Certifying the spin gap of a C₁₁H₁₁ radical with one pentagon in the Hubbard model

The molecule is C₁₁H₁₁, with the SMILES [CH2]C(=C)C1=CC(=C)C(C=C)=C1. Its 11 carbons, numbered in that order, have one π orbital each, and the 11 bonds are 1–2–3, 4–5–6–7, 8–9–10, 2–4, 4–11, 6–8 and 8–11. The Hamiltonian is H = −t Σ hᵢⱼ + U Σ nᵢ↑nᵢ↓, where hᵢⱼ = Σσ (c†ᵢσ cⱼσ + h.c.) hops along a bond. Here t = 1 and U = 2, so energies are in units of t.

For 11 π electrons in this finite lattice model, E(S) is the lowest energy with total spin S. Which spin lies lowest, and by how much?

Bounds are rounded outwards (lower ones down, upper ones up). Gaps and percentages come from the rounded numbers.

The Hückel levels are −2.345, −1.733, −1.223, −0.844, −0.424, 0, 0.220, 0.927, 1.289, 2.049 and 2.084, so 11 free electrons leave an open shell, with one in the orbital at 0. That level is spanned by |1⟩ − |3⟩. The odd ring on atoms 4, 5, 6, 8 and 11 puts the graph outside Lieb's theorem. The table has the first four of the six possible spins.

S | multiplets | free electrons | E(S) ≤ (Lanczos vector)
1/2 | 104,544 | −13.14 | −8.728
3/2 | 81,675 | −12.49 | −8.363
5/2 | 24,200 | −10.72 | −7.180
7/2 | 2,904 | −8.21 | −5.556

The trial states suggest Δ = E(3/2) − E(1/2) ≈ 0.365, but a positive lower bound on Δ needs a lower bound on E(3/2) above −8.728. We minimize ⟨H⟩ over moments for which ⟨A†B⟩ is a positive semidefinite matrix, and verify the dual solution in interval arithmetic. The sector enters as ⟨A†Z⟩ = 0 for Z = Σnᵢ − 11 and the total Sᶻ − S and S⁺, which annihilate a multiplet's top state. Moments are averaged over the symmetry (1↔3). Rung 0 draws A and B from 1, cᵢσ, nᵢ, nᵢ↑nᵢ↓, cᵢ↑cᵢ↓ and the spins Sᵢ, and each later rung adds a family, all together with adjoints, spin-rotated images and i ↔ j.

rung | added | moments | seconds | E(1/2) ≥ | E(3/2) ≥ | Δ ≥ | Δ ≤
0 | – | 625 and 625 | 0.9 | −13.007 | −12.435 | −3.707 | 4.644
1 | nᵢ↓cᵢ↑ on the 11 atoms | 899 and 899 | 1.4 | −9.313 | −8.787 | −0.059 | 0.950
2 | Sᶻᵢcⱼ↑ + S⁻ᵢcⱼ↓ on the 11 bonds | 1927 and 1927 | 6.9 | −8.950 | −8.554 | 0.174 | 0.587
3 | Sᶻᵢcₖ↑ + S⁻ᵢcₖ↓ on the 15 pairs i, k two bonds apart | 4405 and 4405 | 74 | −8.834 | −8.495 | 0.233 | 0.471

Rung 2 is the first to prove Δ > 0, and the last bracket is 65% as wide as the expected gap. For the other spins, rung 1 without the condition on S⁺ gives E(S) ≥ −7.629 for all S ≥ 5/2. So the ground state is a doublet, and these bounds put every other spin at least 0.233 higher. The differences of each rung's two lower bounds, 0.526, 0.396 and 0.339 from rung 1 on, are only estimates. At rung 2, a rotation-invariant mixture with only ⟨S²⟩ ≥ 15/4 has 972 moments and gives E(3/2) ≥ −8.989, a loss of 0.435. Keeping Sᶻ = 3/2 but dropping the condition on S⁺ gives −8.556, a loss of 0.002.

Some uncertified moments at rung 3, beside the symmetry-averaged trial states', are:

moment | S = 1/2, optimum | S = 1/2, trial | S = 3/2, optimum | S = 3/2, trial
⟨Sᶻ₁⟩ | 0.263 | 0.289 | 0.311 | 0.308
⟨Sᶻ₂⟩ | −0.057 | −0.065 | −0.055 | −0.067
⟨Sᶻ₄⟩ | 0.018 | 0.023 | 0.064 | 0.064
⟨Sᶻ₅⟩ | −0.012 | −0.033 | 0.226 | 0.259
⟨Sᶻ₆⟩ | 0.003 | 0.007 | −0.040 | −0.068
⟨Sᶻ₇⟩ | 0.003 | −0.018 | 0.285 | 0.310
⟨Sᶻ₈⟩ | 0.014 | 0.011 | 0.139 | 0.175
⟨Sᶻ₉⟩ | −0.004 | −0.004 | −0.020 | −0.048
⟨h₁₂⟩ | 1.188 | 1.204 | 1.152 | 1.180
⟨h₂₄⟩ | 0.761 | 0.719 | 0.819 | 0.772
⟨h₄₅⟩ | 1.304 | 1.382 | 0.856 | 0.761
⟨h₄,₁₁⟩ | 0.912 | 0.856 | 1.227 | 1.358
⟨h₅₆⟩ | 0.874 | 0.824 | 1.083 | 1.108
⟨h₆₇⟩ | 1.462 | 1.525 | 1.179 | 1.189
⟨h₆₈⟩ | 0.716 | 0.677 | 0.815 | 0.810
⟨h₈₉⟩ | 0.897 | 0.845 | 1.060 | 1.056
electrons per orbital at −0.844 | 1.862 | 1.867 | 1.816 | 1.883
electrons per orbital at −0.424 | 1.751 | 1.849 | 1.111 | 1.021
electrons per orbital at 0.000 | 0.995 | 1.000 | 0.998 | 1.000
electrons per orbital at 0.220 | 0.293 | 0.190 | 0.927 | 0.994
electrons per orbital at 0.927 | 0.105 | 0.105 | 0.146 | 0.113

For other values of U the first rungs give these lower bounds on Δ.

U | E(1/2) ≤ | E(3/2) ≤ | difference | rung 1 | rung 2
1 | −10.707 | −10.232 | 0.475 | 0.330 | 0.405
4 | −5.988 | −5.745 | 0.243 | −0.586 | −0.111
8 | −3.426 | −3.287 | 0.139 | −0.727 | −0.204
16 | −1.784 | −1.712 | 0.072 | −0.495 | −0.130